A wire network of nine cells at flux 1/8 per square

1 · 2 3 ·
1 4 5 5 6
1 7 8 5 9

Equal digits mark the unit squares of one cell, and thin wires follow the cells' outlines. With f = 1/8 flux quanta per square, bound the lowest eigenvalue λ of (−i d/ds − a)², where a is the vector potential along a wire and junctions are Kirchhoff. In a superconductor, λ sets the Little–Parks shift of Tc.

Bounds are rounded outwards (lower ones down, upper ones up). Percentages come from the printed bounds.

From the picture's lower left corner, the junctions are at A(3, 3), B(1, 2), C(2, 2), D(3, 2), E(4, 2), F(1, 1), G(2, 1), H(4, 1), I(5, 1), J(1, 0), K(2, 0), L(3, 0), M(4, 0). A ring of length P whose flux is δ from an integer costs at least (2πδ/P)². Share out each wire's kinetic energy among rings:

cells enclosed | wires | P | flux | level | share | share×level ≥
1 | BF BJ FJ | 8 | 3/8 | 9π²/1024 | 1/10 | 0.0086
2 | AC AD CD | 4 | 1/8 | π²/256 | 3/10 | 0.0115
3 | AD AE DE | 4 | 1/8 | π²/256 | 3/10 | 0.0115
6 | EH EI HI | 4 | 1/8 | π²/256 | 3/10 | 0.0115
8 | GK GL KL | 4 | 1/8 | π²/256 | 1/5 | 0.0077
9 | HI HM IM | 4 | 1/8 | π²/256 | 3/10 | 0.0115
1, 4 | BC BJ CG FG FJ | 10 | 1/2 | π²/100 | 1/10 | 0.0098
1, 7 | BF BJ FG GK JK | 10 | 1/2 | π²/100 | 2/5 | 0.0394
2, 3 | AC AE CD DE | 6 | 1/4 | π²/144 | 3/10 | 0.0205
2, 5 | AC AD CG DE EH GL HM LM | 10 | 1/2 | π²/100 | 1/10 | 0.0098
3, 5 | AD AE CD CG EH GL HM LM | 10 | 1/2 | π²/100 | 1/10 | 0.0098
5, 6 | CD CG DE EI GL HI HM LM | 10 | 1/2 | π²/100 | 1/10 | 0.0098
5, 9 | CD CG DE EH GL HI IM LM | 10 | 1/2 | π²/100 | 1/10 | 0.0098
6, 9 | EH EI HM IM | 6 | 1/4 | π²/144 | 3/10 | 0.0205
4, 7, 8 | BC BF CG FJ GL JK KL | 8 | 3/8 | 9π²/1024 | 2/5 | 0.0346
3, 5, 8, 9 | AD AE CD CG EH GK HI IM KL LM | 12 | 3/4 | π²/576 | 1/10 | 0.0017
1, 2, 3, 4, 5, 6, 7, 8 | AC AE BC BJ EI HI HM JK KL LM | 18 | 3/2 | π²/324 | 1/10 | 0.0030
1, 2, 3, 4, 5, 6, 8, 9 | AC AE BC BJ EI FG FJ GK IM KL LM | 20 | 3/2 | π²/400 | 1/10 | 0.0024
1, 2, 4, 5, 6, 7, 8, 9 | AC AD BC BJ DE EI IM JK KL LM | 18 | 3/2 | π²/324 | 1/10 | 0.0030

No wire's shares may exceed 1 in all, and each wire collects share×level from every ring through it. The phase θ is for later.

wire | cells beside it | ℓ | θ = 2πf∫x dy | share used | cost per probability
AC | 2 | 2 | −π/2 | 1 | 0.0115 + 0.0205 + 0.0098 + 0.0030 + 0.0024 + 0.0030 = 0.0502
AD | 2, 3 | 1 | −3π/4 | 1 | 0.0115 + 0.0115 + 0.0098 + 0.0098 + 0.0017 + 0.0030 = 0.0473
AE | 3 | 2 | −π | 1 | 0.0115 + 0.0205 + 0.0098 + 0.0017 + 0.0030 + 0.0024 = 0.0489
BC | 4 | 1 | 0 | 4/5 | 0.0098 + 0.0346 + 0.0030 + 0.0024 + 0.0030 = 0.0528
BF | 1, 4 | 1 | −π/4 | 9/10 | 0.0086 + 0.0394 + 0.0346 = 0.0826
BJ | 1 | 6 | π/4 | 9/10 | 0.0086 + 0.0098 + 0.0394 + 0.0030 + 0.0024 + 0.0030 = 0.0662
CD | 2, 5 | 1 | 0 | 1 | 0.0115 + 0.0205 + 0.0098 + 0.0098 + 0.0098 + 0.0017 = 0.0631
CG | 4, 5 | 1 | −π/2 | 1 | 0.0098 + 0.0098 + 0.0098 + 0.0098 + 0.0098 + 0.0346 + 0.0017 = 0.0853
DE | 3, 5 | 1 | 0 | 1 | 0.0115 + 0.0205 + 0.0098 + 0.0098 + 0.0098 + 0.0030 = 0.0644
EH | 5, 6 | 1 | −π | 1 | 0.0115 + 0.0098 + 0.0098 + 0.0098 + 0.0205 + 0.0017 = 0.0631
EI | 6 | 2 | −5π/4 | 1 | 0.0115 + 0.0098 + 0.0205 + 0.0030 + 0.0024 + 0.0030 = 0.0502
FG | 4, 7 | 1 | 0 | 3/5 | 0.0098 + 0.0394 + 0.0024 = 0.0516
FJ | 1, 7 | 1 | −π/4 | 7/10 | 0.0086 + 0.0098 + 0.0346 + 0.0024 = 0.0554
GK | 7, 8 | 1 | −π/2 | 4/5 | 0.0077 + 0.0394 + 0.0017 + 0.0024 = 0.0512
GL | 5, 8 | 2 | −3π/4 | 1 | 0.0077 + 0.0098 + 0.0098 + 0.0098 + 0.0098 + 0.0346 = 0.0815
HI | 6, 9 | 1 | 0 | 1 | 0.0115 + 0.0115 + 0.0098 + 0.0098 + 0.0017 + 0.0030 = 0.0473
HM | 5, 9 | 1 | −π | 1 | 0.0115 + 0.0098 + 0.0098 + 0.0098 + 0.0205 + 0.0030 = 0.0644
IM | 9 | 2 | −5π/4 | 1 | 0.0115 + 0.0098 + 0.0205 + 0.0017 + 0.0024 + 0.0030 = 0.0489
JK | 7 | 1 | 0 | 1 | 0.0394 + 0.0346 + 0.0030 + 0.0030 = 0.0800
KL | 8 | 1 | 0 | 1 | 0.0077 + 0.0346 + 0.0017 + 0.0030 + 0.0024 + 0.0030 = 0.0524
LM | 5 | 1 | 0 | 4/5 | 0.0098 + 0.0098 + 0.0098 + 0.0098 + 0.0017 + 0.0030 + 0.0024 + 0.0030 = 0.0493

The cheapest wire bounds the whole, so λ ≥ 0.0473, set by AD and HI. From above, London's trial state has constant modulus. If its phase winds (0, 0, 0, 0, 1, 0, 0, 0, 0) times around the cells, its loop currents 2πj obey Kirchhoff's equations, with lengths as resistances and winding − flux as the source:

8j₁ − j₄ − j₇ = −3/8
4j₂ − j₃ − j₅ = −1/8
−j₂ + 4j₃ − j₅ = −1/8
−j₁ + 4j₄ − j₅ − j₇ = −1/8
−j₂ − j₃ − j₄ + 8j₅ − j₆ − 2j₈ − j₉ = 1 − 3/8
−j₅ + 4j₆ − j₉ = −1/8
−j₁ − j₄ + 4j₇ − j₈ = −1/8
−2j₅ − j₇ + 4j₈ = −1/8
−j₅ − j₆ + 4j₉ = −1/8

Thus j ≈ (−0.06084, −0.02309, −0.02309, −0.04837, 0.05573, −0.02309, −0.06336, −0.01923, −0.02309), and Σj×(right side) ≈ 0.08556. Times 4π², over the total length 31, this gives λ ≤ 0.1090. The windings (1, 0, 0, 0, 1, 0, 0, 0, 0) give the next-lowest value, 0.1296.

Solving on each wire gives an exact count. The levels below k² number Σ⌊kℓ/π⌋ plus the negative pivots of the Hermitian matrix with diagonal Σ cot kℓ and off-diagonals −Σexp(iθ)/sin kℓ.

Here every kℓ is below π, so only the pivots count.

k | pivots, A to M | count
0.317 | 5.77, 5.75, 8.22, 5.48, 5.36, 6.75, 6.12, 7.06, 2.85, 4.09, 4.41, 3.47, 0.0025 | 0
0.3171 | 5.77, 5.75, 8.22, 5.48, 5.35, 6.75, 6.11, 7.05, 2.85, 4.08, 4.41, 3.47, −0.0024 | 1

The count gives 0.100489 ≤ λ ≤ 0.100553. The rings reach 47% of that upper bound, and London's exceeds it by 8.4%.

The three methods at this and other fields:

flux f | rings' bound, best shares | λ | London's bound | windings
1/20 | 0.0181 | 0.0333 to 0.0334 | 0.0338 | (0, 0, 0, 0, 0, 0, 0, 0, 0)
1/10 | 0.0457 | 0.0936 to 0.0937 | 0.103 | (0, 0, 0, 0, 1, 0, 0, 0, 0)
1/8 | 0.0510 | 0.100489 to 0.100553 | 0.109 | (0, 0, 0, 0, 1, 0, 0, 0, 0)
1/5 | 0.0638 | 0.123 to 0.124 | 0.138 | (1, 0, 0, 0, 1, 0, 0, 0, 0)
3/10 | 0.0662 | 0.134 to 0.135 | 0.321 | (1, 0, 0, 0, 2, 0, 0, 0, 0)
2/5 | 0.0631 | 0.150 to 0.151 | 0.437 | (1, 0, 0, 0, 2, 0, 1, 0, 0)
1/2 | 0.129 | 0.182 to 0.183 | 0.486 | (2, 0, 1, 0, 2, 0, 1, 0, 1)